Smearing bounds for an electron gas

Point charges Z fill space on a rigid background of charge density −3/(4πr_s³), with Coulomb forces, in Hartree units. We bound the ground-state energy per particle, ε, at r_s = 1, 3, 30 and 80.

Species | Fixed share | Z | Mass | Statistics
A | 1 | 1 | 1 | Fermi, six flavours

Bounds are rounded outwards (lower ones down, upper ones up). Gaps come from the printed numbers.

Following Lieb and Narnhofer, smear each charge over a radius R, with a share Q(y) of it within yR. By Newton's theorem that lowers the repulsion, and with the self-energies Z²α/R added the electrostatic energy is positive. Here α = (1 + ∫₀¹Q²/y² dy)/2. The background costs ZβR²/(2r_s³) more, with β = ∫₀¹y² dQ. The best R = r_s∛(Zα/β) bounds the potential energy by −cZ^(5/3)/r_s, where c = (3/2)∛(α²β).

(a) The density ∝ (1 + 2y)(1 − y)²/y² has Q = 2y − 2y³ + y⁴, so Q²/y² = 4 − 8y² + 4y³ + 4y⁴ − 4y⁵ + y⁶. Then 2α = 1 + 4 − 8/3 + 1 + 4/5 − 2/3 + 1/7 = 379/105, and β = 2/3 − 6/5 + 2/3 = 2/15. So ∛(α/β) = 2.383 and c ≤ 1.1360.

(b) The density ∝ y²(1 + y³) has Q = (8/13)y⁵ + (5/13)y⁸, so Q²/y² = (64/169)y⁸ + (80/169)y¹¹ + (25/169)y¹⁴. Then 2α = 1 + 64/1521 + 20/507 + 5/507 = 1660/1521, and β = 40/91 + 4/13 = 68/91. So ∛(α/β) = 0.9005 and c ≤ 0.9090.

(c) The density ∝ y²(1 + 4y²)(1 − y) has Q = (21/11)y⁵ − (35/22)y⁶ + (60/11)y⁷ − (105/22)y⁸, so Q²/y² = (441/121)y⁸ − (735/121)y⁹ + (11305/484)y¹⁰ − (4305/121)y¹¹ + (10875/242)y¹² − (6300/121)y¹³ + (11025/484)y¹⁴. Then 2α = 1 + 49/121 − 147/242 + 11305/5324 − 1435/484 + 10875/3146 − 450/121 + 735/484 = 83913/69212, and β = 15/11 − 105/88 + 140/33 − 42/11 = 157/264. So ∛(α/β) = 1.006 and c ≤ 0.9036.

The uniform ball has α = β = 3/5 and c = 9/10, the best of these. Ideal Fermi seas bound the kinetic energy by 0.53120/r_s². From above, fermions take the best of a Fermi sea, a polarized one and a polarized determinant of Gaussians on a bcc lattice.

r_s | 1 | 3 | 30 | 80
ε ≥, (a) | −0.6048 | −0.3197 | −0.03728 | −0.01412
ε ≥, (b) | −0.3778 | −0.2440 | −0.02971 | −0.01128
ε ≥, (c) | −0.3724 | −0.2422 | −0.02953 | −0.01122
ε ≥, uniform balls | −0.3688 | −0.2410 | −0.02941 | −0.01117
ε ≤ | 0.2136 (sea) | −0.0468 (sea) | −0.02074 (crystal) | −0.00909 (crystal)
best gap/(0.9/r_s) | 65% | 65% | 29% | 18%